Frustrating spins 3/2 on a 7-site fragment of the face-centred cubic lattice

All 7 sites have spin s = 3/2. H = Σ J Sᵢ·Sⱼ over 14 bonds:
J = 1 on 1–2, 1–3, 1–4, 1–5, 1–6, 2–7, 3–7, 5–7, 6–7
J = x on 1–7, 2–5, 3–6, 4–5, 4–6
As x rises from 0, bound the first point x* at which the ground state's total spin changes.

Bounds are rounded outwards (lower ones down, upper ones up), and the intercepts and slopes of the states' lines are rounded up. Percentages come from the printed bounds.

Write H = A + xB. For x ≤ 0, Lieb–Mattis applies to the sublattices {1,7} and {2…6}, of spins 2×3/2 = 3 and 5×3/2 = 15/2, so S = 9/2. Let E be the lowest energy with S = 9/2, and F that of the other 10 sectors. Certified diagonalization (0.1 s) gives, at x = 0:
S | multiplets | energy ≥ | slope ⟨B⟩ ≤
1/2 | 210 | −15.751 | −0.999
3/2 | 364 | −18.751 | 1.501
5/2 | 426 | −20.154 | 4.057
7/2 | 400 | −21.645 | 7.259
9/2 | 315 | −23.183 | 11.078
11/2 | 210 | −18.471 | 10.873
13/2 | 119 | −12.774 | 10.755
15/2 | 56 | −6.066 | 10.737
The 3 sectors left out have energy ≥ 1.675.

Split B into solvable pieces, with S(…) summing spins:
  S₅·S(2,4) ≥ −(3/2)×(3 + 1) = −6; likewise S₆·S(3,4)
  S₁·S₇ ≥ −(3/2)×(3/2 + 1) = −3.75
So B ≥ −2×6 − 3.75 = −15.75. By Weyl, F ≥ −21.645 − 15.75x while E's state at x = 0 gives E ≤ −23.182 + 11.078x, so x* ≥ 1.537/26.828 ≥ 0.0572.

E and F are concave, so they lie above their chords and below their states' lines ⟨A⟩ + x⟨B⟩. The spin holds while one of E's lines is under F's chords, and has changed once one of F's lines is under E's chords. A coarse scan first finds the spin changed at x = 0.5, so start there.
x = 0.5: E ≥ −17.708 with line −23.068 + 10.722x, and F ≥ −18.648 (S = 5/2) with line −19.659 + 2.023x.
  −23.182 + 11.078x minus F's chord is −1.537 at 0 and 1.005 at 0.5, so x* ≥ 0.5×1.537/2.542 ≥ 0.302.
  −19.659 + 2.023x minus E's chord is 3.524 at 0 and −0.9395 at 0.5, so x* ≤ 0.5×3.524/4.4635 ≤ 0.395.
x = 0.35: E ≥ −19.331 with line −23.146 + 10.902x, and F ≥ −19.335 (S = 7/2) with line −21.448 + 6.039x.
  −23.146 + 10.902x minus F's chord is −1.501 at 0 and 0.0047 at 0.35, so x* ≥ 0.35×1.501/1.5057 ≥ 0.3489.
  −21.448 + 6.039x minus E's chord is 1.735 at 0 and −0.00335 at 0.35, so x* ≤ 0.35×1.735/1.73835 ≤ 0.3494.

So 0.3489 ≤ x* ≤ 0.3494. The width is 0.14% of the lower end, and Weyl's bound reached 16% of that end. To first order in x, S = 7/2 would cross at (−21.645 + 23.183)/(11.078 − 7.259) ≈ 0.403. Classical spins start to cant near 0.341. Further diagonalization finds a ground state with S = 7/2 at x = 0.351; S = 5/2 at x = 0.5; S = 3/2 at x = 1, 1.5, 2, 3, 5 and 10.